Grand potential of free fermions on a three-dimensional net with coordination 2, 3 and 5 at T = 1/2

The infinite net has sites A to E in each cell (r₁,r₂,r₃). The bonds are A–C(−1,0,0), A–D, A–D(0,0,−1), B–D, B–E, B–E(0,0,−1), C–D, D–E(0,1,0) and their translates, where a bare letter means cell 0. Spinless fermions hop with the one-particle matrix h, whose elements are −1 on every bond, at zero chemical potential. With Boltzmann's constant 1, bound W = −T ln 2 − Ω, where Ω is the grand potential per site.

Bounds are rounded outwards (lower ones down, upper ones up), and the gaps between them come from the printed numbers.

Over h's eigenvalues ε, Ω = ⟨ε⟩/2 − T⟨ln 2cosh(ε/2T)⟩. So W is the mean of g(x) = (1/2) ln cosh(√x) over the spectrum of x = h². As a sum of T ln(1 + x/ν²) over Matsubara frequencies ν, g has derivatives of alternating sign. The absolute entries of h map the site weights (3, 3, 2, 4, 3) to (10, 10, 7, 14, 10), at most 7/2 times as much, so x ≤ 49/4.

Summing the squares in a row of hᵏ gives the diagonal of h²ᵏ.
At A, h²: 3×1² = 3; h⁴: 3² + 9×1² = 18; h⁶: 2×7² + 4² + 2×2² + 14×1² = 136; h⁸: 18² + 4×10² + 2×9² + 3×8² + 9×2² + 16×1² = 1130.
At B and E, h²: 3×1² = 3; h⁴: 3² + 8×1² = 17; h⁶: 7² + 2×5² + 3×2² + 13×1² = 124; h⁸: 17² + 4×10² + 9² + 3×8² + 2×3² + 8×2² + 14×1² = 1026.
At C, h²: 2×1² = 2; h⁴: 2² + 6×1² = 10; h⁶: 6² + 4² + 16×1² = 68; h⁸: 10² + 6×8² + 8×2² + 16×1² = 532.
At D, h²: 5×1² = 5; h⁴: 5² + 9×1² = 34; h⁶: 4×7² + 6² + 4×2² + 12×1² = 260; h⁸: 34² + 2×13² + 4×10² + 3×8² + 9×2² + 28×1² = 2150.

For k = 0, 1, …, the moments mₖ = ⟨xᵏ⟩ begin 1, 16/5, 96/5, 712/5, 5864/5, 51356/5, 93672, 4397864/5. The means of (49/4 − x)xᵏ begin 181/20, 20, 464/5, 2858/5, 20478/5, 160751/5.

A Gauss, Radau or Lobatto rule replaces the spectrum by a few weighted nodes with the same moments up to order K, fixing none, one or both ends of x's range as nodes. The others are the roots of a polynomial that is orthogonal under the weight which vanishes at those ends. The rule integrates a Hermite interpolant of g, whose remainder has one sign, so rules with a node at 0 give lower bounds and the others upper bounds.
K = 1: Lobatto gives (181/245) g(0) + (64/245) g(49/4), so W ≥ 0.366.
   Gauss gives g(16/5), so W ≤ 0.562.
K = 2: Radau gives (7/15) g(0) + (8/15) g(6), so W ≥ 0.470.
   Radau gives 0.9014 g(400/181) + 0.09861 g(49/4) ≈ 0.3801 + 0.1384, so W ≤ 0.519.
K = 3: Lobatto gives 0.3869 g(0) + 0.5664 g(116/25) + 0.04668 g(49/4) ≈ 0 + 0.4175 + 0.0655, so W ≥ 0.483.
   Gauss, from the roots of 28x² − 253x + 272, gives 0.7015 g(1.247) + 0.2985 g(7.788) ≈ 0.184 + 0.314, so W ≤ 0.498.
K = 4: Radau, from the roots of 34x² − 398x + 875, gives 0.2905 g(0) + 0.51790 g(2.9338) + 0.1916 g(8.772) ≈ 0 + 0.2723 + 0.2176, so W ≥ 0.4899.
   Radau, from the roots of 21992x² − 165849x + 141008, gives 0.62561 g(0.97672) + 0.351304 g(6.56461) + 0.023084 g(49/4) ≈ 0.13291 + 0.32934 + 0.03241, so W ≤ 0.4947.
K = 5: Lobatto, from the roots of 17626x² − 180422x + 333407, gives 0.25576 g(0) + 0.49484 g(2.4201) + 0.23742 g(7.8160) + 0.011980 g(49/4) ≈ 0 + 0.2242 + 0.2500 + 0.0168, so W ≥ 0.4910.
   Gauss, from the roots of 2542x³ − 37010x² + 130961x − 70464, gives 0.5073 g(0.6532) + 0.36095 g(4.5219) + 0.131755 g(9.38423) ≈ 0.07514 + 0.26123 + 0.15629, so W ≤ 0.4927.
K = 6: Radau, from the roots of 734x³ − 12824x² + 62835x − 75353, gives 0.2121 g(0) + 0.4384747 g(1.779946) + 0.2565188 g(5.876204) + 0.0929353 g(9.81524) ≈ 0 + 0.155235 + 0.223011 + 0.113459, so W ≥ 0.49170.
   Radau, from the roots of 41783446x³ − 541981034x² + 1652186381x − 732740928, gives 0.455797 g(0.532792) + 0.3660561 g(3.8184) + 0.1715943 g(8.620) + 0.006552223 g(49/4) ≈ 0.055980 + 0.234423 + 0.192670 + 0.009199, so W ≤ 0.49228.

Gaps are relative to the last row's midpoint, W ≈ 0.492, and some odd K are skipped.
K | W ≥ | W ≤ | gap/W
6 | 0.49170 | 0.49228 | 0.12%
7 | 0.49185 | 0.49207 | 0.045%
8 | 0.491939 | 0.492014 | 0.015%
10 | 0.491966 | 0.491978 | 0.0024%
12 | 0.4919702 | 0.4919718 | 0.00033%
14 | 0.49197077 | 0.49197100 | 4.7×10⁻⁵%
These rules and 14 exact moments took 0.6 s. The high-temperature series begins 4/5 − 4/5 + 356/225 − 12461/3150 ≈ −2.374, with growing terms from the second on. At K = 8, knowing only x ≤ 49/2 gives W ≤ 0.492038, and having no ceiling W ≤ 0.492061, which multiply the gap by 1.3 and 1.6.

The derivatives of ½√x tanh(√x/2T) and of √x alternate too. At K = 14, the first gives the energy −0.7073051 ≤ ⟨H − μN⟩ ≤ −0.7073022 per site, hence for the entropy s = (⟨H − μN⟩ − Ω)/T, 0.2624785 ≤ s ≤ 0.2624848. The second gives −0.7773 ≤ Ω ≤ −0.7682 at T = 0.